Ground-state bootstrap of a ring of double wells

On the whole of ℝ⁴, with ħ = 1, H = ½(p_x² + p_y² + p_z² + p_w²) + V and
  V = −0.5(x² + y² + z² + w²) + (x⁴ + y⁴ + z⁴ + w⁴) + 0.5[(x − y)² + (y − z)² + (z − w)²] + 0.5(x − w)².
Bound the ground energy E₀ on both sides.

Bounds, including derived ones, are rounded outwards (lower ones down, upper ones up). Widths, growth factors and percentages come from the printed numbers, and keep two significant digits.

Expanded, V = x⁴ + y⁴ + z⁴ + w⁴ + 0.5x² − xy − xw + 0.5y² − yz + 0.5z² − zw + 0.5w². The ground state is invariant under (x, y, z, w) → (−x, −y, −z, −w), (y, w) → (w, y), (x, z) → (z, x) and (x, y, z, w) → (y, x, w, z). The partial derivatives of V are
  V_x = 4x³ + x − y − w
  V_y = 4y³ − x + y − z
  V_z = 4z³ − y + z − w
  V_w = 4w³ − x − z + w
Stationarity, ⟨[H, O]⟩ = 0, gives
  O = xp_x: ⟨p_x²⟩ = 4⟨x⁴⟩ + ⟨x²⟩ − ⟨xy⟩ − ⟨xw⟩
So E₀ = ⟨ε⟩, with ε = 3x⁴ + 3y⁴ + 3z⁴ + 3w⁴ + x² − 2xy − 2xw + y² − 2yz + z² − 2zw + w².

Every state has ⟨O†O⟩ ≥ 0, and the ground state also has ⟨O†[H, O]⟩ ≥ 0, as O cannot lower its energy. For O = ∂_x + W, with a polynomial W, these are ⟨P⟩ ≥ 0 and ⟨N⟩ ≥ 0, where
  P = xV_x + W² − W_x, N = ½V_xx − 2WV_x + 0.5|∇W|², and likewise in the other variables.

From below:
  O = ∂_x + 1.5x − 0.3y − 0.1z − 0.3w: P₁ = 4x⁴ + 3.25x² − 1.9xy − 0.3xz − 1.9xw + 0.09y² + 0.06yz + 0.18yw + 0.01z² + 0.06zw + 0.09w² − 1.5
  O = ∂_y − 0.3x + 1.5y − 0.3z − 0.1w: P₂ = 4y⁴ + 0.09x² − 1.9xy + 0.18xz + 0.06xw + 3.25y² − 1.9yz − 0.3yw + 0.09z² + 0.06zw + 0.01w² − 1.5
  O = ∂_z − 0.1x − 0.3y + 1.5z − 0.3w: P₃ = 4z⁴ + 0.01x² + 0.06xy − 0.3xz + 0.06xw + 0.09y² − 1.9yz + 0.18yw + 3.25z² − 1.9zw + 0.09w² − 1.5
  O = ∂_w − 0.3x − 0.1y − 0.3z + 1.5w: P₄ = 4w⁴ + 0.09x² + 0.06xy + 0.18xz − 1.9xw + 0.01y² + 0.06yz − 0.3yw + 0.09z² − 1.9zw + 3.25w² − 1.5
  ε − 0.5P₁ − 0.5P₂ − 0.5P₃ − 0.5P₄ = x⁴ + y⁴ + z⁴ + w⁴ − 0.72x² − 0.16xy + 0.12xz − 0.16xw − 0.72y² − 0.16yz + 0.12yw − 0.72z² − 0.16zw − 0.72w² + 3
This is 2.3 plus a sum of squares, whose exact Gram matrix has size 11.
Hence E₀ ≥ 2.3.

From above:
  O = ∂_x + 2.8x: N₅ = −22.4x⁴ + 0.4x² + 5.6xy + 5.6xw + 4.42
  O = ∂_y + 2.8y: N₆ = −22.4y⁴ + 5.6xy + 0.4y² + 5.6yz + 4.42
  O = ∂_z + 2.8z: N₇ = −22.4z⁴ + 5.6yz + 0.4z² + 5.6zw + 4.42
  O = ∂_w + 2.8w: N₈ = −22.4w⁴ + 5.6xw + 5.6zw + 0.4w² + 4.42
  −ε − 0.18N₅ − 0.18N₆ − 0.18N₇ − 0.18N₈ = 1.032x⁴ + 1.032y⁴ + 1.032z⁴ + 1.032w⁴ − 1.072x² − 0.016xy − 0.016xw − 1.072y² − 0.016yz − 1.072z² − 0.016zw − 1.072w² − 3.1824
This is −4.37 plus a sum of squares, whose exact Gram matrix has size 9.
Hence E₀ ≤ 4.37.

Give weight 1 to x, y, z and w and weight 2 to each momentum. Both conditions, for all O up to a total weight, and stationarity, for products of two such O, form a semidefinite program in the moments. Its least and greatest ⟨H⟩ bound E₀, and its duals are checked exactly. The width between the bounds is relative to the zero-point energy, E₀ − min V ≈ 3.39.

constraints | free moments | lower | upper | width | seconds
⟨V⟩ with position moments only | 11 | −0.2501 | none | — | 0.05
weight 2, without ⟨O†[H, O]⟩ ≥ 0 | 11 | 2.43 | none | — | 0.08
weight 2 (19 operators) | 11 | 2.43 | 4.28 | 0.55 | 0.1
weight 3 (55 operators) | 32 | 3.1356 | 3.213 | 0.023 | 0.5
weight 4 (140 operators) | 77 | 3.141419 | 3.14242 | 3.0×10⁻⁴ | 2
weight 5 (316 operators) | 174 | 3.14144869 | 3.1414503 | 4.7×10⁻⁷ | 21

Trial states give E₀ ≤ 3.216 (Hartree product) and E₀ ≤ 3.14144883 (15 oscillator states a variable). The bootstrap's upper bound passes the first at weight 3.

With constraints left out at weight 4, each bound's distance from the opposite end of the best interval, [3.14144869, 3.14144883], grows by the factor in brackets:

restriction | lower | upper
no product of two momenta | 3.14121 (×8.0) | 3.1427 (×1.3)
no O above weight 2 mixes three variables | 3.141417 (×1.1) | 3.1425 (×1.1)
⟨O†O⟩ only without momenta | 2.74 (×13000) | 3.32 (×180)
⟨O†[H, O]⟩ ≥ 0 only to weight 3, stationarity kept | 3.1356 (×200) | 3.213 (×74)
⟨O†O⟩ only to weight 3 | 3.1366 (×160) | 3.163 (×22)

The same constraints bound other means. The further columns are uncertified.

mean of | certified at weight 4 | a loose optimum at weight 2, without ⟨O†[H, O]⟩ ≥ 0 | Hartree product state
x² | [0.26920, 0.26970] | 0.39 | 0.26
xy | [0.03956, 0.03991] | 0.11 | 0 within 10⁻⁴
yw | [0.01574, 0.01608] | 0.072 | 0 within 10⁻⁴
x⁴ | [0.19840, 0.19861] | 0.15 | 0.18
p_x² | [0.98379, 0.98420] | 0.76 | 0.99

The covariance of x and y is in [0.03956, 0.03991], so they are correlated. A Gaussian with variances 0.25, 0.25, 0.25 and 0.25 gives E₀ ≤ 3.250, above the best upper bound by 3.2% of the zero-point energy. The harmonic approximation min V + ½Σω, with min V ≈ −0.25 and ω ≈ 1.41, 2, 2, 2.45, gives 3.68, which is provably too high.